The first light-hole miniband of a GaAs/AlGaAs superlattice with three layers in 12 nm

At zero in-plane momentum, a light hole's envelope u(z) has H = −(d/dz) p (d/dz) + V, with p = (38.1/m) meV nm² for a relative mass m. These model layers repeat without end:

layer | material | d (nm) | V (meV) | m
1 | Al0.3Ga0.7As | 2 | 150 | 0.12
2 | GaAs | 8 | 0 | 0.09
3 | Al0.1Ga0.9As | 2 | 50 | 0.1

Enclose miniband 1 for all Bloch vectors, in meV.

All bounds are rounded outwards (lower ones down, upper ones up). Widths, gaps and percentages come from the printed bounds.

A free (Neumann) cut lets u jump, so it can only lower the levels. A hard (Dirichlet) one forces u = 0, and can only raise them. Neither leaves any dependence on the Bloch vector. Cutting all three interfaces leaves boxes with levels V + p(jπ/d)², from j = 0 if free and j = 1 if hard. Here p ≈ 317.5, 423.3, 381 and pπ²/d² ≈ 783, 65.3, 940. Rounded outwards, the free levels start 0, 50 and the hard ones 66, 262.

Each level is certified by a count. A layer's solution with end values u and w gives ⟨H − E⟩ = a(u² + w²) − 2buw, where q = √(|E − V|/p), a = pq cot qd and b = pq/sin qd (hyperbolic if E < V). Adding these forms gives an exact Schur complement, a cyclic matrix in which neighbouring interfaces couple by −b (the last by +b if u is antiperiodic). So the levels below E number Σ ⌊qd/π⌋, over layers with E > V, plus that matrix's negative pivots (Wittrick–Williams).

By Floquet theory the bottom of miniband 1 is the first periodic level. At E = 20.9, with p and q unrounded in the later columns:

layer | E − V | q | qd | a | b
1 | −129.1 | 0.6377 | 1.275 | 236.728 | 122.682
2 | 20.9 | 0.2222 | 1.778 | −19.730 | 96.109
3 | −29.1 | 0.2764 | 0.553 | 209.516 | 181.135

From the interface before layer 1, the diagonal is 446.244, 216.998, 189.786 and the corner entry −181.135. These rounded entries have pivots 446, 183, 0.10, of the same signs as the exact ones, so the count is 0 + 0 = 0 and the bottom is above 20.9.

The top of miniband 1 is the first antiperiodic level. At E = 30.3:

layer | E − V | q | qd | a | b
1 | −119.7 | 0.6140 | 1.228 | 231.53 | 124.90
2 | 30.3 | 0.2675 | 2.140 | −72.51 | 134.48
3 | −19.7 | 0.2274 | 0.455 | 203.46 | 184.09

From the interface before layer 1, the diagonal is 434.99, 159.02, 130.95 and the corner entry 184.09. These rounded entries have pivots 435, 123, −1.1, of the same signs as the exact ones, so the count is 0 + 1 = 1 and the top is below 30.3.

Bisecting on the same count gives the levels for each choice of cut:

cut at | bottom ≥ | top ≤ | excess over the last row's width | time
every interface | 0 | 66 | 606% | –
middle of layer 1 only | 20.3 | 30.8 | 12% | 51 ms on average
middle of layer 2 only | 20.1 | 77.3 | 512% | –
middle of layer 3 only | 15.7 | 35.0 | 106% | –
no cut | 20.90 | 30.25 | – | 35 ms

The free cut in layer 1 loses about 0.60 at the bottom. Adding γu² just after it and subtracting γu² just before it changes nothing in the uncut crystal, but makes the bound 20.77 at γ = 22, 20.90 at γ = 43 and 20.20 at γ = 87 meV nm. These γ are chosen from the uncut crystal's edge state, as about half, once and twice its p(du/dz)/u ≈ 43.4 there.

With no cut, the bottom is also at most 20.91 and the top at least 30.24, so the width lies in [9.33, 9.35]. Miniband 2 starts in [80.00, 80.01], so the gap above lies in [49.75, 49.77].